A spin-6 Bose gas with collision energies 7, 7, 0, 7, 9, 8, 3: bounds for all particle numbers

N bosons of spin f = 6 share one spatial mode, so each has 13 states. With n_F the number of pairs of total spin F = 0, 2, 4, 6, 8, 10, 12,
H = 7 n₀ + 7 n₂ + 7 n₆ + 9 n₈ + 8 n₁₀ + 3 n₁₂.
Bound the ground-state energy E_N for every N, and the energy per pair e = lim 2E_N/N².

After allowing for any numerical error, bounds are rounded outwards (lower ones down, upper ones up), and the certificate's constant and x_F terms down. Gaps and percentages come from the printed numbers, and pair fractions are rounded to sum to 1.

The energy per pair is linear in the fractions x_F of pairs with each F, and any condensate bounds it from above. In one Zeeman state the x_F are squared Clebsch–Gordan coefficients, and the energies are about 3 for |6⟩, 5.391 for |5⟩, 6.289 for |4⟩, 6.122 for |3⟩, 4.726 for |2⟩, 5.347 for |1⟩ and 5.433 for |0⟩. The lowest has x = (0, 0, 0, 0, 0, 0, 1). Among all superpositions of two Zeeman states, the following have the two lowest interior minima. The state √p |3⟩ + √(1 − p) |1⟩ has at most 6.12242 p² + 5.34687 (1 − p)² + 5.25101 p(1 − p), which is at most 4.1559 at p = 0.438. The state √p |2⟩ + √(1 − p) |0⟩ has at most 4.72563 p² + 5.43349 (1 − p)² + 8.26651 p(1 − p), which is at most 4.5403 at p = 0.687. A search over all 13 amplitudes finds nothing below the best of these, so e ≤ 3.0000, with x ≈ (0, 0, 0, 0, 0, 0, 1.000).

For k = 1, …, 12, the rank-k multipole's square, N + 2 Σ R_k(F) n_F with the 6j symbol R_k(F) = 13{6 6 F; 6 6 k}, isn't negative. So G_k = Σ R_k(F) x_F ≥ −1/(N − 1), which tends to 0. Minimizing over the x_F under such conditions bounds e from below. Start from e ≥ 0 at x₄ = 1, and each time impose the violated one that gains most. Only the closest runners-up are named, and bounds come from the unrounded minima.
1. G₉ = (−9044 x₀ + 4522 x₂ − 3192 x₄ + 1505 x₆ + 2762 x₈ + 349 x₁₀ + 4 x₁₂)/9044 is −6/17 there. Imposing G₉ ≥ 0 gives e ≥ 2.8965, at x₂ = 12/29 and x₄ = 17/29. In its place, G₄ (which was −0.37) would give 1.8794, G₆ (which was −0.27) would give 1.4767 and G₁ (which was −0.76) would give 1.4117.
2. G₁₀ = (624036 x₀ − 222870 x₂ − 20976 x₄ + 254541 x₆ + 77694 x₈ + 4981 x₁₀ + 36 x₁₂)/624036 is −0.167 there. Imposing G₁₀ ≥ 0 gives e ≥ 2.9962, at x₂ ≈ 0.00004, x₄ ≈ 0.00131 and x₁₂ ≈ 0.99865. In its place, G₆ (which was −0.21) would give 2.9826, G₁ (which was −0.83) would give 2.9456 and G₃ (which was −0.21) would give 2.9314.
All 12 now hold. As Σ x_F = 1,
7 x₀ + 7 x₂ + 7 x₆ + 9 x₈ + 8 x₁₀ + 3 x₁₂ ≥ 2.99621 + 8.4327 G₉ + 0.59517 G₁₀ + 11.84132 x₀ + 2.35774 x₆ + 3.35437 x₈ + 4.67362 x₁₀,
so for every N, 2.99621 N(N − 1) − 9.02787 N ≤ 2E_N ≤ 3 N(N − 1). This certificate is rounded.

Unrounded, the best condensate has, for k ≤ 8, G₁ ≈ 0.86, G₂ ≈ 0.63, G₃ ≈ 0.39, G₄ ≈ 0.21, G₅ ≈ 0.092, G₆ ≈ 0.034, G₇ ≈ 0.010, G₈ ≈ 0.0024. Its excess of 0.00379 over 2.99621 comes from the certificate's terms (multiplier times value in the unrounded state), led by 8.4327·0.000442 for G₉ (98%). The other 2% is rounding and smaller terms.

Any q of the bosons have at least the q-particle ground energy, so that energy per pair also bounds e. It can be taken for the plain H, or after subtracting the best multiples of the G_k.
q | levels | e ≥, plain | e ≥, with G_k | gap | time
2 | 7 | 0.0000 | 2.9962 | 0.14% | <1 ms
3 | 25 | 2.0765 | 2.9971 | 0.10% | 90 ms
4 | 86 | 2.7424 | 2.9988 | 0.043% | 0.2 s
6 | 676 | 2.9999 | 2.9999 | 0.0036% | 0.4 s
Gaps are shares of 529/91 − 3.0000, the gain over the mean pair energy. So 2.9999 ≤ e ≤ 3.0000, with the lower bound from the row q = 6, whose own certificate isn't printed.

At finite N, the bounds on E_N are:
N | ≥ (same certificate) | ≥ (linear program at this N) | ≤ (diagonalization) | ≤ (condensate)
4 | −0.1 | 4.7 | 16.5 | 18.0
5 | 7.3 | 9.4 | 29.9 | 30.0
6 | 17.8 | 19.3 | 45.0 | 45.0
8 | 47.7 | 49.3 | 84.0 | 84.0
9 | 67.2 | 68.9 | 108.0 | 108.0